Bottom of the lowest band, from local energies, in an orthorhombic lattice with space group Pmn2₁

A particle in the infinite continuum has H = −∇² + V, where

V = −0.2 C₁ − 0.2 C₂ + 0.1 C₃ + 0.2 C₄
C₁ = cos x cos z
C₂ = cos x sin z
C₃ = cos y
C₄ = sin y sin z

The coordinates are the phases bᵢ·r of the cell's reciprocal basis, so ∇² = ∂x² + 1.5∂y² + 0.5∂z², with energies in units of ħ²b₁²/2m. Reciprocal vectors G = (h, j, l) have integer entries, and |G|² = h² + 1.5j² + 0.5l². Bound the least energy E₀, which is measured from V's mean.

Bounds and percentage ranges are rounded outwards (lower limits down, upper ones up). Percentages come from the printed numbers.

Term by term V ≥ −(0.2×1 + 0.2×1 + 0.1×1 + 0.2×1) = −0.7, and subdividing the cell proves V ≥ v = −0.474. To improve on E₀ ≥ −0.474, write H = (∇ + ∇S)†·(∇ + ∇S) + ε, with S real and periodic. Here ε = V + ∇²S − |∇S|² is the local energy of exp(−S). The first term is nonnegative and annihilates exp(−S), so min ε ≤ E₀ ≤ max ε (Barta).

Build S from C₁, C₂, C₃ and C₄. Each symmetrized wave C below has −∇²C = tC, so its coefficient in ∇Cᵢ·∇Cⱼ is that in CᵢCⱼ times (tᵢ + tⱼ − t)/2.

wave | t | size at most
C₁ | 1.5 | 1
C₂ | 1.5 | 1
C₃ | 1.5 | 1
C₄ | 2 | 1
C₅ = cos 2z | 2 | 1
C₆ = sin 2z | 2 | 1
C₇ = cos x sin y | 2.5 | 1
C₈ = cos x cos y cos z | 3 | 1
C₉ = cos x cos y sin z | 3 | 1
C₁₀ = cos 2x | 4 | 1
C₁₁ = cos x sin y sin 2z | 4.5 | 1
C₁₂ = cos x sin y cos 2z | 4.5 | 1
C₁₃ = cos 2x cos 2z | 6 | 1
C₁₄ = cos 2x sin 2z | 6 | 1
C₁₅ = cos 2y | 6 | 1
C₁₆ = sin 2y sin z | 6.5 | 1
C₁₇ = cos 2y cos 2z | 8 | 1

C₁² = 1/4 + (1/4) C₅ + (1/4) C₁₀ + (1/4) C₁₃, so |∇C₁|² = 3/8 + (1/8) C₅ − (1/8) C₁₀ − (3/8) C₁₃
C₁C₂ = (1/4) C₆ + (1/4) C₁₄, so ∇C₁·∇C₂ = (1/8) C₆ − (3/8) C₁₄
C₁C₃ = C₈, so ∇C₁·∇C₃ = 0
C₁C₄ = (1/2) C₁₁, so ∇C₁·∇C₄ = −(1/4) C₁₁
C₂² = 1/4 − (1/4) C₅ + (1/4) C₁₀ − (1/4) C₁₃, so |∇C₂|² = 3/8 − (1/8) C₅ − (1/8) C₁₀ + (3/8) C₁₃
C₂C₃ = C₉, so ∇C₂·∇C₃ = 0
C₂C₄ = (1/2) C₇ − (1/2) C₁₂, so ∇C₂·∇C₄ = (1/4) C₇ + (1/4) C₁₂
C₃² = 1/2 + (1/2) C₁₅, so |∇C₃|² = 3/4 − (3/4) C₁₅
C₃C₄ = (1/2) C₁₆, so ∇C₃·∇C₄ = −(3/4) C₁₆
C₄² = 1/4 − (1/4) C₅ − (1/4) C₁₅ + (1/4) C₁₇, so |∇C₄|² = 1/2 − (1/4) C₅ + (1/4) C₁₅ − (1/2) C₁₇

For S = s₁C₁ + s₂C₂ + s₃C₃ + s₄C₄, ε has mean −0.375 s₁² − 0.375 s₂² − 0.75 s₃² − 0.5 s₄², and its terms include C₁ times −0.2 − 1.5 s₁, C₂ times −0.2 − 1.5 s₂, C₃ times 0.1 − 1.5 s₃ and C₄ times 0.2 − 2 s₄.

The coefficients −2/15, −2/15, 1/15 and 0.1 would make ∇²S cancel V. Tuned for a term-by-term estimate, S = −0.13 C₁ − 0.13 C₂ + 0.067 C₃ + 0.1 C₄ gives
ε = −0.02104175 − 0.005 C₁ − 0.005 C₂ − 0.0005 C₃ + 0.0025 C₅ − 0.004225 C₆ + 0.0065 C₇ + 0.004225 C₁₀ − 0.0065 C₁₁ + 0.0065 C₁₂ + 0.012675 C₁₄ + 0.00086675 C₁₅ + 0.01005 C₁₆ + 0.005 C₁₇.
The waves add up to at most 0.06955 in size, so E₀ ≥ −0.0906.

Tuned for the true minimum, S = −0.13 C₁ − 0.13 C₂ + 0.064 C₃ + 0.097 C₄ gives
ε = −0.0204515 − 0.005 C₁ − 0.005 C₂ + 0.004 C₃ + 0.006 C₄ + 0.00235225 C₅ − 0.004225 C₆ + 0.006305 C₇ + 0.004225 C₁₀ − 0.006305 C₁₁ + 0.006305 C₁₂ + 0.012675 C₁₄ + 0.00071975 C₁₅ + 0.009312 C₁₆ + 0.0047045 C₁₇.
Subdivision proves −0.0503 ≤ ε ≤ 0.014 everywhere.

Since min ε is concave in S, it can be maximized numerically, and then proved by subdivision. The listed waves join S in order of their terms' sizes in the last ε above. The shortfall is measured from the upper end of −0.021603 ≤ E₀ ≤ −0.021602, which Ritz's method and a Schur complement give in 605 fully symmetric functions (the ground state is positive, so it has that symmetry).

waves in S | rounded coefficients of C₁, C₂, C₃, C₄ | E₀ ≥ | relative shortfall | time
C₁, C₂, C₃ and C₄ | −0.12, −0.13, 0.065, 0.098 | −0.0497 | 130% | 78 ms
+ C₁₄, C₁₆ | −0.13, −0.13, 0.065, 0.098 | −0.0339 | 57% | 0.1 s
+ C₇, C₁₁, C₁₂ | −0.13, −0.13, 0.066, 0.099 | −0.0327 | 51% | 0.2 s
+ C₅, C₆, C₈, C₉, C₁₀, C₁₃, C₁₅, C₁₇ | −0.13, −0.13, 0.066, 0.100 | −0.0234 | 8.3% | 0.2 s
+ 17 more from the previous row's ε | −0.13, −0.13, 0.066, 0.100 | −0.02223 | 2.9% | 0.95 s

Add one wave to C₁, C₂, C₃ and C₄ and optimize again, for six of the 13 others. C₁₄ with a rounded coefficient of 0.0028 gives E₀ ≥ −0.0387 (removing 39% of the shortfall) and C₁₆ with 0.0015 gives −0.0431 (23%). C₇, C₁₁, C₁₂ and C₁₇ each remove little or nothing.

Second-order perturbation theory gives −0.2²×(1/4)/1.5 − 0.2²×(1/4)/1.5 − 0.1²×(1/2)/1.5 − 0.2²×(1/4)/2 ≈ −0.0216667, which is provably too low, by 0.29% to 0.30% of |E₀|.